A moment hierarchy for spins 3/2 on a dodecagonal antiprism

All 24 sites have spin s = 3/2. H = Σ J Sᵢ·Sⱼ over 48 bonds:
J = 1 on the path 1–2–…–24, 1–12, 1–13, 1–14, 2–14, 2–15, 3–15, 3–16, 4–16, 4–17, 5–17, 5–18, 6–18, 6–19, 7–19, 7–20, 8–20, 8–21, 9–21, 9–22, 10–22, 10–23, 11–23, 11–24, 12–24, 13–24
It has 2.8×10¹⁴ states and 48 site symmetries. Enclose its ground-state energy E₀.

Bounds are rounded outwards (lower ones down, upper ones up), and μ is rounded up. Gaps and percentages come from the printed bounds.

Luttinger–Tisza. The matrix J has det(x − J) = x³(x + 2)⁴(x − 4)(x² − 2)²(x² − 2x − 2)²(x⁴ − 10x² − 12x − 2)². Its lowest eigenvalue is about −2.2497 (2-fold), so J + μ ⪰ 0 for μ = 2.25. Then H + ½Σ μSᵢ² is a sum of squares, and E₀ ≥ −½Σ μ s(s+1) = −½(24×2.25×3.75) ≥ −101.250. With s² instead, unentangled states have ⟨H⟩ ≥ −60.750.

Or split H into solvable pieces and their symmetry images, and add up the minima. S(A) sums the spins on the sites A:
  0.25 S₁·S(2,12) ≥ −0.25×(3/2)×(3 + 1) = −1.5 [24 images]
  0.25 S(1,2,14)² ≥ 0.25×(1/2)×(3/2) = 0.1875 [24 images]
Pairs in several pieces get their full J: 0.5 + 2×0.25 = 1 on 1–2; 2×0.5 = 1 on 1–13 (and pairs equivalent by symmetry). Subtract the squares' s(s+1) terms, 18×3.75 = 67.5. So E₀ ≥ −24×1.5 + 24×0.1875 − 67.5 = −99. Luttinger–Tisza's optimum would make 0.25 S₁·S(2,12) ≈ −1.62, below its minimum.

Matrix-product states of spin 0 keeping 10, 30, 100 and 300 multiplets (59 s) certify E₀ ≤ −70.289, −73.763, −74.676 and −74.808. From below, minimize ⟨H⟩ over moments that obey ⟨O†O⟩ ≥ 0 for O in a growing span of operators, and two commutator conditions that any ground state meets. Quadratics are Sᵢ·Sⱼ, Sᵢ×Sⱼ and the symmetric traceless tensors SᵢᵃSⱼᵇ (also with i = j). Gaps are relative to the best trial energy, −74.808:
  the identity and the 24 spins, which is Luttinger–Tisza with the best μ (12 moments, <0.1 s): E₀ ≥ −101.237, gap 35%
  + quadratics on the 48 bonds (142 moments, 0.1 s): E₀ ≥ −78.111, gap 4.4%
  + quadratics on 96 pairs within distance 2 (355 moments, 0.4 s): E₀ ≥ −77.633, gap 3.8%
  + quadratics on all 276 pairs (918 moments, 4 s): E₀ ≥ −77.109, gap 3.1%
  + ⟨[H, Sᵢ·Sⱼ×Sₖ]⟩ = 0 (918 moments, 4 s): E₀ ≥ −77.073, gap 3.0%
  + ⟨[O†, [H, O]]⟩ ≥ 0 (918 moments, 16 s): E₀ ≥ −76.726, gap 2.6%
  + Sᵢ(Sⱼ·Sₖ) and Sᵢ·Sⱼ×Sₖ on connected sites (2747 moments, 49 s): E₀ ≥ −75.518, gap 0.95%
So −3.1466 ≤ E₀/24 ≤ −3.1170. Entanglement gains at least −60.75 + 74.808 = 14.058, and the enclosure's width, 0.71, is 5.1% of that.

The quadratics gain 24.128 in reaching −77.109. That bound falls to −79.586 (10% of the gain lost) without Sᵢ·Sⱼ, falls to −91.378 (59% of the gain lost) without Sᵢ×Sⱼ and falls to −77.122 (under 1% of the gain lost) without the tensors.

Uncertified mean ⟨Sᵢ·Sⱼ⟩ in the last relaxation (trial state in brackets), for 204 of the 276 pairs:
  distance 1: −2.42 (−2.38) on 24 pairs like 1–2, −0.73 (−0.73) on 24 pairs like 1–13
  distance 2: 1.01 (0.98) on 24 pairs like 1–3, 1.40 (1.40) on 24 pairs like 1–15
  distance 3: −0.08 (−0.05) on 24 pairs like 1–4, −1.67 (−1.68) on 24 pairs like 1–16
  distance 4: −0.69 (−0.73) on 24 pairs like 1–5
  distance 5: 1.18 (1.22) on 24 pairs like 1–6
  distance 6: −1.37 (−1.41) on 12 pairs like 1–7
The pieces' gap of 32% arises as the trial state's unrounded correlations give 0.25 S₁·S(2,12) ≈ −1.19 against −1.5 and 0.25 S(1,2,14)² ≈ 0.89 against 0.1875.

With ⟨H⟩ at most the trial energy, quadratics and commutators certify that in any ground state ⟨Sᵢ·Sⱼ⟩, averaged over the 24 pairs like 1–13, is in [−1.07, −0.43], out of [−3.75, 2.25]. Likewise S(S+1) ≤ 14.5, so the total spin is at most 3.